Ground state of 29 particles with the Yukawa repulsion exp(−3r)/r in a 2D harmonic trap

29 identical classical particles move in 2 dimensions, each with the energy U = ρ²/2 at distance ρ from the centre. Each of the 406 pairs adds v = exp(−3r)/r, with r the straight-line distance. Enclose the lowest energy E₀ over all configurations.

Bounds are rounded outwards (lower ones down, upper ones up). Gaps come from the printed bounds.

The tangent in r² at r = 1.36 gives v ≥ 0.044009 − 0.017073r² (rounded outwards). As Σ_pairs r² ≤ 29 Σρ², each particle is left with U − 0.495117ρ² ≥ 0, and E₀ ≥ 17.8. A regular 29-gon at ρ = 1.66 has the distances 0.359, 0.714, 1.06, 1.394, 1.712, 2.009, 2.283, 2.53, 2.748, 2.933, 3.084, 3.199, 3.276, 3.315. Unrounded, they give v = 0.949, 0.165, 0.0392, 0.0110, 0.00344, 0.00120, 0.000464, 0.000200, 9.57×10⁻⁵, 5.14×10⁻⁵, 3.11×10⁻⁵, 2.12×10⁻⁵, 1.64×10⁻⁵, 1.45×10⁻⁵, with U = 1.3778, so E₀ ≤ 73.9.

The best of 600 numerical descents (one mirror line), with its particles grouped by ρ, and with distances and energies from the unrounded positions:
particles | ρ | azimuths φ (°) | nearest r | ΣU | Σv within
5 | 0.42 to 0.55 | 28 99 174 243 313 | 0.56 | 0.564 | 2.062
10 | 0.97 to 1.15 | 26 63 100 136 173 208 243 278 314 350 | 0.61 to 0.66 | 5.440 | 2.453
14 | 1.63 to 1.76 | 0 25 50 76 101 126 152 178 203 228 258 284 309 334 | 0.66 to 0.72 | 19.667 | 2.133
Pairs between rows add 4.008 (1 with 2), 0.482 (1 with 3), 4.414 (2 with 3). The total, verified and rounded up, gives E₀ ≤ 41.23.

Let K(x, x′) = Σ_m K_m(ρ, ρ′) cos m(φ − φ′). If each K_m is a positive semidefinite form in a few functions of ρ, then Σ_ij K, with i = j included, is a sum of squares. Subtracting it and sharing the one-body terms among the pairs gives E₀ ≥ 406 min [v − 2K(x, x′) + W(x) + W(x′)] with W = [U − K(x, x)]/28. With functions adapted to the trial configuration above, a semidefinite program picks K at sampled positions, and the minimum is then bounded rigorously on small cells, and far out by the growth of U. Its dual, the relaxed optimum, is a pair distribution that no configuration need have. The table gives its (uncertified) particle count and mean ρ in zones cut midway between the rows above. Gaps are relative to 29a|v′(a)| = 18.1, with a = 0.659 the median nearest distance.
functions for m = 0, 1, … | relaxed optimum | lower bound | gap | seconds
4 2 2 1 1 | 7.23 at 0.46, 17.06 at 1.12, 4.71 at 1.69 | 29.2 | 66% | 5.8
5 3 3 2 2 2 1 1 | 8.19 at 0.57, 5.79 at 1.04, 15.02 at 1.52 | 35.77 | 30% | 5.9
7 5 4 4 3 3 3 2 2 1 1 1 | 4.41 at 0.45, 10.95 at 1, 13.64 at 1.63 | 39.86 | 7.6% | 9.8
9 7 7 6 6 5 5 4 4 3 3 2 2 2 1 1 1 1 | 6.02 at 0.51, 9.62 at 1.09, 13.36 at 1.69 | 40.99 | 1.3% | 23
11 9 9 8 8 8 7 7 6 6 5 5 4 4 4 3 3 3 2 2 2 1 1 1 | 5.29 at 0.48, 10.15 at 1.06, 13.56 at 1.68 | 41.07 | 0.88% | 45

A harmonic costs nothing on a thin ring where its own sum vanishes. On the trial's largest row, the unrounded angles give Σ_ij cos m(φ − φ′) = 0.03, 0.03, 0.02, 0.09, 0.03, 0.02, 0.03, 0.05, 0.13, 0.54, 0.23, 0.92, 3.84, 177.17 for m = 1 to 14. Of the best kernel's gap of 0.16 (with shares from unrounded values), 15% is the trial's Σ_ij K, led by m = 0 (7%). Passing from sampled positions to whole cells loses 51%, and the rest is pairs above the minimum.

The number n of particles with ρ < 1.375 is 15 in the trial and 15.44 in the best kernel's relaxed optimum. Once n is fixed, pairs with two, one or no particles there can have separate minima. For n = 15 a new kernel gives 105 × 0.10091 + 210 × 0.10126 + 91 × 0.1015 ≥ 41.09. One more kernel is made for n = 0 to 14 together and one for n = 16 to 29 together (133 s in all), and each n takes the best bound from any kernel, the earlier ones included:
n | E, at least
0 to 10 | 41.24
11 | 41.21
12 | 41.18
13 | 41.14
14 | 41.11
15 to 16 | 41.09
17 | 41.10
18 to 19 | 41.11
20 to 21 | 41.12
22 | 41.13
23 to 24 | 41.14
25 to 26 | 41.15
27 | 41.16
28 to 29 | 41.17
Bounds above 41.23 rule out all but n = 11 to 29 for a ground state. In all, 41.09 ≤ E₀ ≤ 41.23, a gap of 0.77% against the tangent's 129%.